Bazley against Temple for masses 3/2, 1 and 50 and charges −1/2, −1 and 3

In the 3D continuum (ħ = 1), three particles with masses 3/2, 1 and 50 and charges −1/2, −1 and 3 have
H = p₁²/3 + p₂²/2 + p₃²/100 + 1/(2r₁₂) − 3/(2r₁₃) − 3/r₂₃.
E is the bottom of the spectrum at zero total momentum.

Final and intermediate bounds are rounded outwards (lower ones down, upper ones up), with the masses around a fixed centre rounded up. Gaps come from the printed bounds.

1. Bazley's projection. Since p₃² = (p₁ + p₂)² = −p₁²/2 + p₂²/3 + (2/3)((3/2)p₁ + p₂)², the kinetic energy is at least that of masses 1.53 and 0.994 around a fixed centre. Without 1/(2r₁₂) the ground state is exp(−2.295r₁₃ − 2.982r₂₃), at −1.72125 − 4.473 = −6.19425, and the next level is 1.2909375 higher. That alone gives E ≥ −6.1943. The bare ground state has ⟨r₁₂⟩ = 3/4.59 + 3/5.964 − (3·2.295² + 7·2.295·2.982 + 3·2.982²)/(2·5.277³) ≤ 0.8491, so by Cauchy–Schwarz 1/(2r₁₂) is at least (1/2)/0.8491 times its projector. That lifts this one state and leaves the next level where it is.
E ≥ −6.19425 + min((1/2)/0.8491, 1.2909375) ≥ −5.6054. It also shows that H's second level is at least −4.9034.

2. Unscreened exponents. For ψ = exp(−2.18r₁₃ − 2.94r₂₃),
Hψ/ψ = −56624/9375 − 23/(7500r₁₃) − 0.0012/r₂₃ + 1/(2r₁₂) − 0.128184·cos θ, with θ the angle at 3.
1/r₁₃ has mean and standard deviation 2.18, and 1/r₂₃ has 2.94; cos θ has mean 0 and variance 1/3. These are independent. Particle 2's cloud has the potential 1/r − (2.94 + 1/r)e^(−5.88r), and ⟨1/r₁₂²⟩ = ∫k dk/((1 + k²/19.0096)(1 + k²/34.5744))².
⟨1/r₁₂⟩ = 2.18·2.94·(2.18² + 3·2.18·2.94 + 2.94²)/5.12³ ≈ 1.55785
⟨1/r₁₂²⟩ = 2·6.4092²·13.396/3.8912² − 8·6.4092⁴·ln(2.94/2.18)/3.8912³ ≈ 4.16018, so Var(1/r₁₂) ≈ 1.7333
⟨1/(r₁₂r₁₃)⟩ = 2.18²·2.94·8.06/5.12² ≈ 4.29591, so their covariance is about 0.89980
⟨1/(r₁₂r₂₃)⟩ = 2.94²·2.18·7.3/5.12² ≈ 5.24728, so their covariance is about 0.66720
⟨cos θ/r₁₂⟩ = 6.4092²/5.12³ ≈ 0.30605
H's mean is −56624/9375 − (23/7500)·2.18 − 0.0012·2.94 + (1/2)·1.55785, between −5.2712 and −5.2711, so E ≤ −5.2711. Its variance, about ((23/7500)·2.18)² + (0.0012·2.94)² + 0.128184²/3 + (1/4)·1.7333 − (23/7500)·0.89980 − 0.0012·0.66720 − 0.128184·0.30605, is at most 0.3961.
Temple's inequality, mean − variance/(second level − mean), gives E ≥ −5.2712 − 0.3961/(5.2711 − 4.9034) ≥ −6.3485.

3. Screened exponents. For ψ = exp(−1.8r₁₃ − 2.9r₂₃),
Hψ/ψ = −5.4015 − 0.264/r₁₃ − 0.042/r₂₃ + 1/(2r₁₂) − 0.1044·cos θ.
1/r₁₃ has mean and standard deviation 1.8, and 1/r₂₃ has 2.9.
⟨1/r₁₂⟩ = 1.8·2.9·(1.8² + 3·1.8·2.9 + 2.9²)/4.7³ ≈ 1.37309
⟨1/r₁₂²⟩ = 2·5.22²·11.65/5.17² − 8·5.22⁴·ln(2.9/1.8)/5.17³ ≈ 3.25306, so Var(1/r₁₂) ≈ 1.3677
⟨1/(r₁₂r₁₃)⟩ = 1.8²·2.9·7.6/4.7² ≈ 3.23267, so their covariance is about 0.76111
⟨1/(r₁₂r₂₃)⟩ = 2.9²·1.8·6.5/4.7² ≈ 4.45437, so their covariance is about 0.47241
⟨cos θ/r₁₂⟩ = 5.22²/4.7³ ≈ 0.26245
H's mean is −5.4015 − 0.264·1.8 − 0.042·2.9 + (1/2)·1.37309, between −5.3120 and −5.3119, so E ≤ −5.3119. Its variance, about (0.264·1.8)² + (0.042·2.9)² + 0.1044²/3 + (1/4)·1.3677 − 0.264·0.76111 − 0.042·0.47241 − 0.1044·0.26245, is at most 0.3381.
Temple's inequality gives E ≥ −5.3120 − 0.3381/(5.3119 − 4.9034) ≥ −6.1397.

4. Retuned exponents, aimed at Temple's bound. For ψ = exp(−1.96r₁₃ − 2.9r₂₃),
Hψ/ψ = −4206037/750000 − 289/(1875r₁₃) − 0.042/r₂₃ + 1/(2r₁₂) − 0.11368·cos θ.
1/r₁₃ has mean and standard deviation 1.96, and 1/r₂₃ has 2.9.
⟨1/r₁₂⟩ = 1.96·2.9·(1.96² + 3·1.96·2.9 + 2.9²)/4.86³ ≈ 1.450996
⟨1/r₁₂²⟩ = 2·5.684²·12.2516/4.5684² − 8·5.684⁴·ln(2.9/1.96)/4.5684³ ≈ 3.620137, so Var(1/r₁₂) ≈ 1.5147
⟨1/(r₁₂r₁₃)⟩ = 1.96²·2.9·7.76/4.86² ≈ 3.660154, so their covariance is about 0.81620
⟨1/(r₁₂r₂₃)⟩ = 2.9²·1.96·6.82/4.86² ≈ 4.759528, so their covariance is about 0.55164
⟨cos θ/r₁₂⟩ = 5.684²/4.86³ ≈ 0.28145
H's mean is −4206037/750000 − (289/1875)·1.96 − 0.042·2.9 + (1/2)·1.450996, between −5.3065 and −5.3064, so E ≤ −5.3064. Its variance, about ((289/1875)·1.96)² + (0.042·2.9)² + 0.11368²/3 + (1/4)·1.5147 − (289/1875)·0.81620 − 0.042·0.55164 − 0.11368·0.28145, is at most 0.3082.
Temple's inequality gives E ≥ −5.3065 − 0.3082/(5.3064 − 4.9034) ≥ −6.0713.

Result: −5.6054 ≤ E ≤ −5.3119. Relative to the trial state's total binding, 5.3119, the gaps are 16.6% (no repulsion), 5.5% (Bazley), 19.5% (Temple, unscreened exponents), 15.6% (Temple, screened exponents) and 14.3% (Temple, retuned exponents). A large basis gives −5.3258 (uncertified), 0.2796 above the lower bound and 0.0139 below the upper. By Eckart's inequality, the ground state's weight in exp(−1.8r₁₃ − 2.9r₂₃) is at least (5.3119 − 4.9034)/(5.6054 − 4.9034) ≥ 0.58.

Second case. Three particles with masses 3/2, 1 and 50 and charges −3/4, −1 and 3 have
H = p₁²/3 + p₂²/2 + p₃²/100 + 3/(4r₁₂) − 9/(4r₁₃) − 3/r₂₃.

1. Bazley's projection. Since p₃² = (p₁ + p₂)² = p₁²/10 − p₂²/9 + (10/9)(0.9p₁ + p₂)², the kinetic energy is at least that of masses 1.50 and 1.01 around a fixed centre. Without 3/(4r₁₂) the ground state is exp(−27r₁₃/8 − 3.03r₂₃), at −243/64 − 4.545 = −8.341875, and the next level is 729/256 higher. That alone gives E ≥ −8.342. The bare ground state has ⟨r₁₂⟩ = 3/(27/4) + 3/6.06 − (3·(27/8)² + 7·(27/8)·3.03 + 3·3.03²)/(2·6.405³) ≤ 0.6859, so by Cauchy–Schwarz 3/(4r₁₂) is at least (3/4)/0.6859 times its projector.
E ≥ −8.341875 + min((3/4)/0.6859, 729/256) ≥ −7.249. It also shows that H's second level is at least −5.495.

2. Unscreened exponents. For ψ = exp(−3.28r₁₃ − 2.94r₂₃),
Hψ/ψ = −1215293/150000 + 17/(7500r₁₃) − 0.0012/r₂₃ + 3/(4r₁₂) − 0.192864·cos θ, with θ the angle at 3.
1/r₁₃ has mean and standard deviation 3.28, and 1/r₂₃ has 2.94; cos θ has mean 0 and variance 1/3. These are independent. Particle 2's cloud has the potential 1/r − (2.94 + 1/r)e^(−5.88r), and ⟨1/r₁₂²⟩ = ∫k dk/((1 + k²/43.0336)(1 + k²/34.5744))².
⟨1/r₁₂⟩ = 3.28·2.94·(3.28² + 3·3.28·2.94 + 2.94²)/6.22³ ≈ 1.93678
⟨1/r₁₂²⟩ = 2·9.6432²·19.402/2.1148² − 8·9.6432⁴·ln(3.28/2.94)/2.1148³ ≈ 6.40576, so Var(1/r₁₂) ≈ 2.6546
⟨1/(r₁₂r₁₃)⟩ = 3.28²·2.94·9.16/6.22² ≈ 7.48876, so their covariance is about 1.1361
⟨1/(r₁₂r₂₃)⟩ = 2.94²·3.28·9.5/6.22² ≈ 6.96164, so their covariance is about 1.2675
⟨cos θ/r₁₂⟩ = 9.6432²/6.22³ ≈ 0.38643
H's mean is −1215293/150000 + (17/7500)·3.28 − 0.0012·2.94 + (3/4)·1.93678, between −6.646 and −6.645, so E ≤ −6.645. Its variance, about ((17/7500)·3.28)² + (0.0012·2.94)² + 0.192864²/3 + (9/16)·2.6546 + 0.0034·1.1361 − 0.0018·1.2675 − 0.289296·0.38643, is at most 1.396.
Temple's inequality, mean − variance/(second level − mean), gives E ≥ −6.646 − 1.396/(6.645 − 5.495) ≥ −7.860.

3. Screened exponents. For ψ = exp(−3r₁₃ − 2.7r₂₃),
Hψ/ψ = −6.8079 − 0.19/r₁₃ − 0.246/r₂₃ + 3/(4r₁₂) − 0.162·cos θ.
1/r₁₃ has mean and standard deviation 3, and 1/r₂₃ has 2.7.
⟨1/r₁₂⟩ = 3·2.7·(3² + 3·3·2.7 + 2.7²)/5.7³ ≈ 1.775332
⟨1/r₁₂²⟩ = 2·8.1²·16.29/1.71² − 8·8.1⁴·ln(3/2.7)/1.71³ ≈ 5.382057, so Var(1/r₁₂) ≈ 2.2303
⟨1/(r₁₂r₁₃)⟩ = 3²·2.7·8.4/5.7² ≈ 6.282548, so their covariance is about 0.95655
⟨1/(r₁₂r₂₃)⟩ = 2.7²·3·8.7/5.7² ≈ 5.856233, so their covariance is about 1.0628
⟨cos θ/r₁₂⟩ = 8.1²/5.7³ ≈ 0.35428
H's mean is −6.8079 − 0.19·3 − 0.246·2.7 + (3/4)·1.775332, between −6.711 and −6.710, so E ≤ −6.710. Its variance, about (0.19·3)² + (0.246·2.7)² + 0.162²/3 + (9/16)·2.2303 − 0.285·0.95655 − 0.369·1.0628 − 0.243·0.35428, is at most 1.279.
Temple's inequality gives E ≥ −6.711 − 1.279/(6.710 − 5.495) ≥ −7.764.

4. Retuned exponents, aimed at Temple's bound. For ψ = exp(−3.13r₁₃ − 2.8r₂₃),
Hψ/ψ = −22086007/3000000 − 1511/(15000r₁₃) − 0.144/r₂₃ + 3/(4r₁₂) − 0.17528·cos θ.
1/r₁₃ has mean and standard deviation 3.13, and 1/r₂₃ has 2.8.
⟨1/r₁₂⟩ = 3.13·2.8·(3.13² + 3·3.13·2.8 + 2.8²)/5.93³ ≈ 1.84624
⟨1/r₁₂²⟩ = 2·8.764²·17.6369/1.9569² − 8·8.764⁴·ln(3.13/2.8)/1.9569³ ≈ 5.82096, so Var(1/r₁₂) ≈ 2.4124
⟨1/(r₁₂r₁₃)⟩ = 3.13²·2.8·8.73/5.93² ≈ 6.81007, so their covariance is about 1.0313
⟨1/(r₁₂r₂₃)⟩ = 2.8²·3.13·9.06/5.93² ≈ 6.32236, so their covariance is about 1.1529
⟨cos θ/r₁₂⟩ = 8.764²/5.93³ ≈ 0.36833
H's mean is −22086007/3000000 − (1511/15000)·3.13 − 0.144·2.8 + (3/4)·1.84624, between −6.696 and −6.695, so E ≤ −6.695. Its variance, about ((1511/15000)·3.13)² + (0.144·2.8)² + 0.17528²/3 + (9/16)·2.4124 − 0.1511·1.0313 − 0.216·1.1529 − 0.26292·0.36833, is at most 1.128.
Temple's inequality gives E ≥ −6.696 − 1.128/(6.695 − 5.495) = −7.636.

Result: −7.249 ≤ E ≤ −6.710. Relative to the trial state's total binding, 6.710, the gaps are 24.3% (no repulsion), 8.0% (Bazley), 17.1% (Temple, unscreened exponents), 15.7% (Temple, screened exponents) and 13.8% (Temple, retuned exponents). A large basis gives −6.744 (uncertified). By Eckart's inequality, the ground state's weight in exp(−3r₁₃ − 2.7r₂₃) is at least (6.710 − 5.495)/(7.249 − 5.495) ≥ 0.69.